The best order of 8 unequal ions in a linear harmonic trap

8 classical particles move on the x axis: 1 of kind A (charge q = 1, trap energy 0.5x²), 4 of kind B (charge q = 2, trap energy x²), 2 of kind C (charge q = 3, trap energy 1.5x²) and 1 of kind D (charge q = 4, trap energy 2x²). A pair at distance r adds qq′/r. Find the order in the ground state, and enclose its energy E₀.

Bounds, including the cost of other orders, are rounded outwards (lower ones down, upper ones up), and the closest rival's energy down and its slack up. Percentages come from the printed bounds.

Clusters first. Write each trap energy as kx²/2. The k total 19, so Lagrange's identity bounds the trap energy below by Σ_pairs kk′r²/38, and each pair can be minimized alone.
pair | number | energy | best r | minimum
AB | 4 | (1/19)r² + 2/r | 2.668 | 1.1243
AC | 2 | (3/38)r² + 3/r | 2.668 | 1.6864
AD | 1 | (2/19)r² + 4/r | 2.668 | 2.2485
BB | 6 | (2/19)r² + 4/r | 2.668 | 2.2485
BC | 8 | (3/19)r² + 6/r | 2.668 | 3.3728
BD | 4 | (4/19)r² + 8/r | 2.668 | 4.4971
CC | 1 | (9/38)r² + 9/r | 2.668 | 5.0592
CD | 2 | (6/19)r² + 12/r | 2.668 | 6.7456
So E₀ ≥ 87.13. The sum of a triple's three such pair energies has the minimum (certified as below) ABB 4.941 (×6), ACB 6.693 (×8), ADB 8.422 (×4), ACC 9.133 (×1), ADC 11.450 (×2), BBB 7.526 (×4), BCB 9.915 (×12), BDB 12.258 (×6), BCC 13.076 (×4), BDC 16.033 (×8), CDC 20.533 (×1). Each pair lies in 6 triples, and dividing the total by 6 gives E₀ ≥ 95.44. The 70 clusters of 4, divided by 15, give 102.26. The 56 clusters of 5, divided by 20, give 107.76.

In a fixed order each pair energy is convex in x′ − x, so it lies above its tangent at trial positions, a constant force qq′/r². The particles then decouple. With G the net force on one from the others, minimizing kx²/2 − Gx gives E ≥ E_trial − Σ (kx − G)²/(2k) for that whole order. Take ABBCDCBB at −3.77, −2.84, −1.93, −0.97, 0.18, 1.35, 2.36, 3.37. For each later particle, a row gives the distance, the pair energy and the force on that particle.
A₁ | 0.93, 2.1505, 2.312 | 1.84, 1.087, 0.591 | 2.8, 1.0714, 0.383 | 3.95, 1.0127, 0.256 | 5.12, 0.5859, 0.114 | 6.13, 0.3263, 0.053 | 7.14, 0.2801, 0.039
B₂ | 0.91, 4.3956, 4.83 | 1.87, 3.2086, 1.716 | 3.02, 2.649, 0.877 | 4.19, 1.432, 0.342 | 5.2, 0.7692, 0.148 | 6.21, 0.6441, 0.104
B₃ | 0.96, 6.25, 6.51 | 2.11, 3.7915, 1.797 | 3.28, 1.8293, 0.558 | 4.29, 0.9324, 0.217 | 5.3, 0.7547, 0.142
C₄ | 1.15, 10.4348, 9.074 | 2.32, 3.8793, 1.672 | 3.33, 1.8018, 0.541 | 4.34, 1.3825, 0.319
D₅ | 1.17, 10.2564, 8.766 | 2.18, 3.6697, 1.683 | 3.19, 2.5078, 0.786
C₆ | 1.01, 5.9406, 5.882 | 2.02, 2.9703, 1.47
B₇ | 1.01, 3.9604, 3.921
particle | G | kx | slack
A₁ | −3.748 | −3.77 | 0.00024
B₂ | −5.705 | −5.68 | 0.00016
B₃ | −3.803 | −3.86 | 0.00081
C₄ | −2.997 | −2.91 | 0.0013
D₅ | 0.769 | 0.72 | 0.00030
C₆ | 4.1 | 4.05 | 0.00042
B₇ | 4.603 | 4.72 | 0.0034
B₈ | 6.781 | 6.74 | 0.00042
The rows' pair energies sum to 6.5139 + 13.0985 + 13.5579 + 17.4984 + 16.4339 + 8.9109 + 3.9604, and the trap adds 40.0334. The minimum for ABBCDCBB is therefore in [120.0002, 120.0073].

trial for ABBCDCBB | lower | upper | gap/E₀
equal spacing 1 from −3.8, matched to the equilibrium | 112.8 | 120.9 | 6.7%
equilibrium rounded to 0.1 | 117.4 | 120.2 | 2.3%
equilibrium rounded to 0.01 | 120.0002 | 120.0073 | 0.0059%
equilibrium rounded to 0.001 | 120.006764 | 120.006807 | 3.6×10⁻⁵%
Measured from the final upper bound, the cluster bounds leave 27%, 20%, 15% and 10%.

The closest rival, ABBDCCBB, taken at −3.753, −2.823, −1.904, −0.834, 0.315, 1.368, 2.367, 3.38, has the unbalanced forces −0.002, −0.003, 0.0002, 0.02, −0.027, 0.01, 0.007, −0.004, so it can't go below its energy less its slack, 120.0424 − 0.0003 = 120.0421. Certifying all 420 orders (up to reflection) at their equilibria, in interval arithmetic, took 1.0 s. The table has the lowest 14 and the highest two.
rank | order | spacings | E, at least
1 | ABBCDCBB | 0.93, 0.91, 0.96, 1.15, 1.17, 1.01, 1.02 | 120.006803
2 | ABBDCCBB | 0.93, 0.92, 1.07, 1.15, 1.05, 1.00, 1.01 | 120.0424
3 | ABCCDBBB | 0.94, 1.06, 1.08, 1.15, 1.04, 0.87, 1.00 | 120.0811
4 | ABCDCBBB | 0.94, 1.07, 1.19, 1.14, 0.93, 0.86, 1.00 | 120.117
5 | ABBCCDBB | 0.93, 0.91, 0.95, 1.04, 1.16, 1.12, 1.02 | 120.125
6 | ABCBDCBB | 0.93, 1.05, 0.94, 1.01, 1.16, 1.00, 1.01 | 120.134
7 | ABCDBCBB | 0.94, 1.06, 1.19, 1.01, 0.92, 0.99, 1.01 | 120.187
8 | ABBCDBCB | 0.93, 0.91, 0.96, 1.15, 1.03, 0.97, 1.17 | 120.216
9 | ABBBDCCB | 0.92, 0.90, 0.82, 1.01, 1.15, 1.12, 1.18 | 120.261
10 | ABBDCBCB | 0.93, 0.92, 1.07, 1.14, 0.92, 0.97, 1.16 | 120.278
11 | ABCBCDBB | 0.93, 1.05, 0.93, 0.90, 1.15, 1.12, 1.02 | 120.280
12 | ABCCBDBB | 0.94, 1.06, 1.07, 0.90, 1.01, 1.12, 1.02 | 120.288
13 | ABDCCBBB | 0.95, 1.19, 1.17, 1.03, 0.92, 0.86, 1.00 | 120.316
14 | ABBDBCCB | 0.93, 0.92, 1.06, 1.00, 0.91, 1.10, 1.17 | 120.338
419 | CCBABBBD | 1.22, 0.91, 0.60, 0.59, 0.74, 0.79, 1.12 | 123.61
420 | CCBBABBD | 1.22, 0.91, 0.75, 0.59, 0.59, 0.78, 1.12 | 123.61
The first equilibrium's energy is at most 120.006804. So 120.006803 ≤ E₀ ≤ 120.006804, and the ground state is ABBCDCBB. Any inequivalent order costs at least 0.035 more, about 0.029% of E₀.